Quantum free energy of a sextic double well at T = 1/2

With ħ and Boltzmann's constant 1, H = p²/2 + V on the whole line, and V = (1/10)x⁶ − x². Bound F = −T ln Z, where Z = tr e^(−H/T).

Bounds are rounded outwards (lower ones down, upper ones up), and the gaps between them come from the printed numbers, unless stated otherwise.

Take a Gaussian state centred at 0 with variances 3/5 in x and 2/3 in p. By Wick, ⟨x⁶⟩ = 81/25 and ⟨x²⟩ = 3/5, so ⟨H⟩ = 1/3 + 81/250 − 3/5 = 43/750. The variances' product is (n + ½)² = 2/5, and that Bose occupation n gives the entropy S = (n + 1)ln(n + 1) − n ln n ≈ 0.4086. Any state has ⟨H⟩ − TS ≥ F (Gibbs–Bogoliubov), so F ≤ −0.1469.

Oscillator states |n⟩ of frequency 8/7 have ⟨H⟩ ≈ 0.16748n³ + 0.25122n² + 0.031390n − 0.026175, whose lowest values are −0.026, 0.424, 2.381, 6.851, 14.838. By Peierls's inequality their Boltzmann factors sum to at most Z, so all those with n ≤ 39 together give F ≤ −0.1996.

From below, V = (91/750)x² − 24389/16875 + P with P = ((1/10)x² + 29/75)(x² − 29/15)² ≥ 0. Dropping P lowers every level, and leaves a harmonic well with floor −1.4453 and ω² = 91/375. The floor plus T ln(2 sinh(ω/2T)), about −1.4453 + 0.0126, gives F ≥ −1.4327.

Golden–Thompson, tr e^(A+B) ≤ tr e^A e^B, puts F above its classical value: Z ≤ √(T/2π) ∫e^(−V/T). The first factor is 0.2821, and interval arithmetic puts the integral at most 16.805, so F ≥ −0.7781. Keeping ω²x²/2 with the kinetic energy, for ω = 1/2, Mehler's kernel gives Z ≤ √(ω/(2π sinh(ω/T))) ∫exp((κx² − V)/T) with κ = ω²/2 − Tω tanh(ω/2T) ≈ 0.009471. The first factor is 0.2602, and with κ unrounded the integral is at most 17.288, so F ≥ −0.7519.

Jensen's inequality for paths about their centroid (Feynman–Hibbs) smears V with variance 1/(12T) = 1/6 into (1/10)x⁶ + (1/4)x⁴ − (7/8)x² − 23/144. The same formula then bounds Z from below, with an integral of at least 7.374, so F ≤ −0.3662. Binding paths to their centroid with frequency ω = 2 (Feynman–Kleinert) cuts the variance to v = (T/ω²)(u coth u − 1) ≈ 0.1343, where u = ω/2T, and adds T ln(sinh u/u) − ω²v/2 ≈ 0.0290. The potential is then about 0.1x⁶ + 0.2015x⁴ − 0.9188x² − 0.1017. Unrounded, it gives an integral of at least 7.915, so F ≤ −0.4016.

Another split, picked for its gap in a larger basis, is V = (17/10)x² − 27/5 + P with P = ((1/10)x² + 3/5)(x² − 3)². Now keep P, and let Π project on the harmonic well's lowest states. The levels of ΠHΠ bound F from above. Replacing P by the smaller PΠ(ΠPΠ)⁻¹ΠP (Bazley–Fox) bounds it from below, and changes only finitely many harmonic levels, so the rest sum exactly. Gaps are relative to the estimated mean energy above V's minimum, Δ ≈ 1.11.
states | F ≥ | F ≤ | gap/Δ | time
2 | −1.270 | 0.079 | 122% | <0.01 s
4 | −0.480 | −0.388 | 8.3% | <0.01 s
6 | −0.467 | −0.413 | 4.9% | <0.01 s
8 | −0.4507 | −0.4430 | 0.69% | <0.01 s
12 | −0.4482 | −0.4470 | 0.11% | <0.01 s
16 | −0.44779 | −0.44765 | 0.013% | <0.01 s
24 | −0.4477554 | −0.4477531 | 0.00021% | <0.01 s
32 | −0.4477547 | −0.4477545 | 1.8×10⁻⁵% | <0.01 s
With 8 states the first levels lie in [−0.272, −0.266], [0.17, 0.19], [1.64, 1.69], [3.32, 3.40], [5.19, 5.87]. With the first split, 12 states would leave an unrounded gap of 19% of Δ.

These are the bounds on F over a range of temperatures, with each simple method's parameters chosen anew.
T | harmonic: F ≥ | classical: F ≥ | Mehler: F ≥ | 32 states | Gaussian: F ≤ | Peierls: F ≤ | Hibbs: F ≤ | Kleinert: F ≤
2 | −3.607 | −2.175 | −2.147 | [−2.043, −2.042] | −1.464 | −1.709 | −2.035 | −2.037
1 | −2.036 | −1.071 | −1.042 | [−0.865, −0.864] | −0.452 | −0.584 | −0.840 | −0.848
1/2 | −1.433 | −0.779 | −0.752 | [−0.448, −0.447] | −0.146 | −0.199 | −0.366 | −0.401
1/4 | −1.224 | −0.804 | −0.780 | [−0.308, −0.307] | −0.079 | −0.082 | −0.118 | −0.209
1/8 | −1.163 | −0.918 | −0.891 | [−0.273, −0.272] | −0.072 | −0.073 | 0.090 | −0.113